Frustrating spins 1 on a Möbius ladder with 4 rungs

All 8 sites have spin s = 1. H = Σ J Sᵢ·Sⱼ over 12 bonds:
J = 4 on 2–3, 3–4, 4–5, 5–6
J = 1 on 1–2, 4–8, 6–7
J = x on 1–5, 1–8, 2–6, 3–7, 7–8
As x rises from 0, bound the first point x* at which the ground state's total spin changes.

Bounds are rounded outwards (lower ones down, upper ones up), and the intercepts and slopes of the states' lines are rounded up. Percentages come from the printed bounds.

Write H = A + xB. For x ≤ 0, Lieb–Mattis applies to the sublattices {1,3,5,7,8} and {2,4,6}, of spins 5×1 = 5 and 3×1 = 3, so S = 2. Let E be the lowest energy with S = 2, and F that of the other 8 sectors. Certified diagonalization (<0.1 s) gives, at x = 0:
S | multiplets | energy ≥ | slope ⟨B⟩ ≤
0 | 91 | −25.240 | −1.184
1 | 232 | −25.829 | 1.677
2 | 280 | −26.370 | 3.855
3 | 238 | −24.407 | 3.589
4 | 154 | −21.871 | 2.620
5 | 76 | −15.950 | 3.344
The 3 sectors left out have energy ≥ −7.473.

Split B into solvable pieces, with S(…) summing spins:
  S₁·S(5,8) ≥ −1×(2 + 1) = −3; likewise S₇·S(3,8)
  S₂·S₆ ≥ −1×(1 + 1) = −2
So B ≥ −2×3 − 2 = −8. By Weyl, F ≥ −25.829 − 8x while E's state at x = 0 gives E ≤ −26.369 + 3.855x, so x* ≥ 0.54/11.855 ≥ 0.0455.

E and F are concave, so they lie above their chords and below their states' lines ⟨A⟩ + x⟨B⟩. The spin holds while one of E's lines is under F's chords, and has changed once one of F's lines is under E's chords. A coarse scan first finds the spin changed at x = 0.5, so start there.
x = 0.5: E ≥ −24.68 with line −25.959 + 2.56x, and F ≥ −26.09 (S = 0) with line −24.975 − 2.227x.
  −26.369 + 3.855x minus F's chord is −0.54 at 0 and 1.6485 at 0.5, so x* ≥ 0.5×0.54/2.1885 ≥ 0.12.
  −24.975 − 2.227x minus E's chord is 1.395 at 0 and −1.4085 at 0.5, so x* ≤ 0.5×1.395/2.8035 ≤ 0.25.
x = 0.2: E ≥ −25.626 with line −26.337 + 3.561x, and F ≥ −25.631 (S = 1) with line −25.699 + 0.344x.
  −26.337 + 3.561x minus F's chord is −0.508 at 0 and 0.0062 at 0.2, so x* ≥ 0.2×0.508/0.5142 ≥ 0.1975.
  −25.699 + 0.344x minus E's chord is 0.671 at 0 and −0.0042 at 0.2, so x* ≤ 0.2×0.671/0.6752 ≤ 0.1988.
x = 0.198: E ≥ −25.6325 with line −26.3381 + 3.5641x, and F ≥ −25.6317 (S = 1) with line −25.7003 + 0.3472x.
  [0, 0.198] is safe: at worst, at 0.198, −25.6324 < −25.6317.
  −26.3381 + 3.5641x minus F's chord is −0.0007082 at 0.198 and 0.00572 at 0.2, so x* ≥ 0.198 + 0.002×0.0007082/0.0064282 ≥ 0.1982.
  −25.7003 + 0.3472x minus E's chord is 0.0009456 at 0.198 and −0.00486 at 0.2, so x* ≤ 0.198 + 0.002×0.0009456/0.0058056 ≤ 0.1984.

So 0.1982 ≤ x* ≤ 0.1984. The width is 0.10% of the lower end, and Weyl's bound reached 23% of that end. To first order in x, S = 0 would cross at (−25.24 + 26.37)/(3.855 + 1.184) ≈ 0.224. Classical spins start to cant near 0.240. Further diagonalization finds a ground state with S = 1 at x = 0.199; S = 0 at x = 0.5 and 1; S = 1 at x = 1.5 and 2; S = 0 at x = 3, 5 and 10.